Random isotopes in a harmonic breathing kagome lattice: the zero-point energy

Atoms of mass 1 on the infinite breathing kagome lattice (up and down triangles share corners) have one displacement x each. A site has 2 up bonds and 2 down bonds. A bond costs ½K(x_i − x_j)², with K = 4 (up) and 1 (down), and each site has a tether 8x². Independently, with probability 3/4, each atom has its mass multiplied by 9.
Bound the quantum ground-state energy per atom, e, with ħ = 1.

Bounds and ranges, including those in percent, are rounded outwards (lower ends down, upper ends up). Gaps and other percentages come from the printed bounds.

Let ξ = 1 or 1/9 be the factor on an atom's inverse mass, so that ξ_k = ⟨ξᵏ⟩ = 1/3, 7/27, 61/243, 547/2187. With D the force-constant matrix in mass-weighted coordinates, e = ½ tr √D per atom. This is 2.531814 to 2.531815 if every ξ = 1, and 0.843938 to 0.843939 if every ξ = 1/9. It is jointly concave in the ξ's and, as a trace norm, jointly convex in their square roots. By Jensen's inequality, the uniform crystal with ξ = 1/3 gives e ≤ 1.462, and that with ξ = 1/4 = ⟨√ξ⟩² gives e ≥ 1.265. The latter is also the energy of two pure domains, up to rounding.

At most μ₀ = 1 mode per atom can have ω > 0. The moments μ_k = tr Dᵏ per atom are sums over closed walks on the atoms. Staying has the weight 26/m, and stepping along a bond −K/m. Using one atom j times brings a factor ξ_j:
μ₁ = 26ξ₁ = 26/3
μ₂ = 676ξ₂ + 34ξ₁² = 4834/27
μ₃ = 17576ξ₃ + 2652ξ₁ξ₂ − 130ξ₁³ = 1126658/243
μ₄ = 456976ξ₄ + 91936ξ₁ξ₃ + 46482ξ₂² − 12236ξ₁²ξ₂ ≈ 124760.9

Now 2e sums ω over the modes, and μ_k sums ω²ᵏ. By Hölder's inequality, e ≤ ½√(μ₀μ₁) ≤ 1.4720 and e ≥ ½√(μ₁³/μ₂) ≥ 0.9534. Polynomials that are nonnegative for ω ≥ 0 and have no odd power beyond ω, summed over the modes, do better:
(ω − 1.5)²(ω − 5)²(ω² + 13ω + 49.75) = ω⁶ − 62ω⁴ + 1636.9375ω² − 4119.375ω + 2798.4375 ≥ 0, so 8238.75e ≤ 2798.4375μ₀ + 1636.9375μ₁ − 62μ₂ + μ₃, or e ≤ 1.2771.
ω(ω − 2)²(ω − 5)²(59ω³ + 826ω² + 3971ω + 6860) = 59ω⁸ − 3522ω⁶ + 68219ω⁴ − 563300ω² + 686000ω ≥ 0, so 1372000e ≥ 563300μ₁ − 68219μ₂ + 3522μ₃ − 59μ₄, or e ≥ 1.1930.

Such polynomials with n double roots need the moments up to μ_2n, and the best roots are Gauss nodes. The moments are exact, from an expansion in the fluctuations of ξ with the listed number of terms.
n | μ_2n/μ_(2n−1) | terms | e ≥ | e ≤ | gap/upper bound | seconds from n − 1 to n
2 | 26.9 | 302 | 1.215 | 1.273 | 4.6% | 0.003
3 | 27.5 | 1656 | 1.2602 | 1.2686 | 0.66% | 0.005
4 | 27.9 | 8396 | 1.2630 | 1.2676 | 0.36% | 0.02
5 | 28.3 | 41228 | 1.26643 | 1.26708 | 0.051% | 0.06
6 | 28.7 | 198178 | 1.266993 | 1.267056 | 0.0050% | 0.3
7 | 28.9 | 933568 | 1.267020 | 1.267054 | 0.0027% | 2
In all, 1.267020 ≤ e ≤ 1.267054.

The random mixture lies 0.087% to 0.091% above two pure domains, so zero-point motion strictly favours demixing. At other probabilities, with n = 6:
probability | μ₁ | μ₂ | e ≥ | e ≤ | excess over domains
0.1 | 1066/45 | 637.46 | 2.363555 | 2.363594 | 0.022% to 0.025%
0.25 | 182/9 | 42902/81 | 2.110920 | 2.111017 | 0.050% to 0.056%
0.5 | 130/9 | 1058/3 | 1.689307 | 1.689423 | 0.084% to 0.092%
0.9 | 5.2 | 17206/225 | 1.013229 | 1.013276 | 0.049% to 0.055%